Bounds on the addition energy of a square antiprism in the Hubbard model

The eight sites have one orbital each, and the 16 bonds are 1–2–…–8, 1–3, 1–7, 1–8, 2–4, 2–8, 3–5, 4–6, 5–7 and 6–8. The Hamiltonian is H = −t Σ hᵢⱼ + U Σ nᵢ↑nᵢ↓, where hᵢⱼ = Σσ (c†ᵢσ cⱼσ + h.c.) hops along a bond. Here t = 1 and U = 3, so energies are in units of t.

E(N) is the lowest energy of this finite lattice model with N electrons and any spin. We bound Δ = E(7) + E(5) − 2E(6).

Bounds are rounded outwards (lower ones down, upper ones up). Differences and percentages come from the printed numbers.

The one-electron levels are −4, −1.4142 (twice), 0, 1.4142 (twice) and 2 (twice), so six free electrons close a shell below a gap of 1.4142.

energy | N = 5 | N = 6 | N = 7 | second difference
free electrons | −12.2426 | −13.6568 | −13.6568 | 1.4142
least interaction energy | 0 | 0 | 0 | 0
best determinant found (upper bounds) | −10.033 | −10.281 | −9.156 | 1.373
Lanczos vector (upper bounds) | −10.526 | −11.025 | −9.860 | 1.664

The Lanczos vectors have spins 1/2, 0 and 1/2. To prove Δ > 0, lower bounds on E(5) and E(7) must add up to more than 2×(−11.025) = −22.050. For each N we minimize ⟨H⟩ over moments for which ⟨A†B⟩ is a positive semidefinite matrix and ⟨A†(Σnᵢ − N)⟩ = 0, averaging over the 16 permutations of the sites that preserve H, and verify the dual solution in interval arithmetic. For N = 5 and 7 every multiplet has a member with total Sᶻ = ½, so that is fixed too. At odd N, operators that lead to an impossible sector are set to annihilate the state. Rung 0 draws A and B from 1, cᵢσ, nᵢ, nᵢ↑nᵢ↓, cᵢ↑cᵢ↓ and the spins Sᵢ, and each later rung adds a family, all together with adjoints, spin-rotated images and i ↔ j.

rung | added | most moments | seconds | E(5) ≥ | E(6) ≥ | E(7) ≥ | Δ ≥ | Δ ≤
0 | – | 43 | 0.1 | −12.243 | −13.657 | −13.657 | −3.850 | 6.928
1 | nᵢ↓cᵢ↑ on the 8 sites | 59 | 0.2 | −11.210 | −11.417 | −10.505 | 0.335 | 2.448
2 | Sᶻᵢcⱼ↑ + S⁻ᵢcⱼ↓ on the 16 bonds | 181 | 0.6 | −10.803 | −11.173 | −10.151 | 1.096 | 1.960
3 | Sᶻᵢcₖ↑ + S⁻ᵢcₖ↓ on the 12 pairs i, k two bonds apart | 329 | 1.7 | −10.709 | −11.091 | −10.029 | 1.312 | 1.796
4 | nᵢcⱼ↑ on the 16 bonds | 547 | 5.5 | −10.647 | −11.078 | −10.011 | 1.392 | 1.770
5 | c†ᵢσ cⱼσ′ and cᵢσ cⱼσ′ on the 16 bonds | 670 | 8.2 | −10.643 | −11.078 | −10.004 | 1.403 | 1.770
6 | c†ⱼ↓cᵢ↑cᵢ↓ on the 16 bonds | 947 | 16 | −10.617 | −11.057 | −9.957 | 1.476 | 1.728

Rung 1 is the first to prove Δ > 0. By the last, six electrons are favoured over both 5 and 7 for every chemical potential between −11.025 + 10.617 = −0.408 and −9.957 + 11.025 = 1.068. From rung 6 on, the interaction provably widens the free gap of 1.4142. Rung 4 shows that the determinants' 1.373 is too low. The last brackets on the three energies are 0.091, 0.032 and 0.097 wide, which makes that on Δ 0.252 wide, or 15% of the trial states' |Δ|.

Rung 6 gives these bounds when it is told less about the sector.

rung 6 with | E(5) ≥ | E(6) ≥ | E(7) ≥ | Δ ≥ | Δ ≤
no condition on Sᶻ | −10.683 | −11.057 | −9.978 | 1.389 | 1.728
only ⟨Σnᵢ⟩ = N | −10.684 | −11.057 | −9.979 | 1.387 | 1.728

These are some of the last rung's uncertified moments, with the symmetry-averaged trial states' in brackets.

moment | N = 5 | N = 6 | N = 7
⟨n₁⟩ | 0.625 (0.625) | 0.750 (0.750) | 0.875 (0.875)
Σ⟨nᵢ↑nᵢ↓⟩ | 0.375 (0.422) | 0.631 (0.656) | 0.959 (1.028)

Around other electron numbers, rung 6 gives:

N | E(N) ≥ | E(N) ≤ | Δ ≥ | trial Δ | Δ ≤
2 | −7.720 | −7.719 | – | – | –
3 | −8.851 | −8.840 | −0.005 | 0.027 | 0.049
4 | −9.965 | −9.934 | 0.400 | 0.502 | 0.564
5 | −10.617 | −10.526 | 0.030 | 0.093 | 0.275
6 | −11.057 | −11.025 | 1.476 | 1.664 | 1.728
7 | −9.957 | −9.860 | 0.088 | 0.207 | 0.401
8 | −8.575 | −8.488 | 1.143 | 1.412 | 1.586
9 | −5.876 | −5.704 | 0.000 | 0.341 | 0.685
10 | −2.833 | −2.579 | – | – | –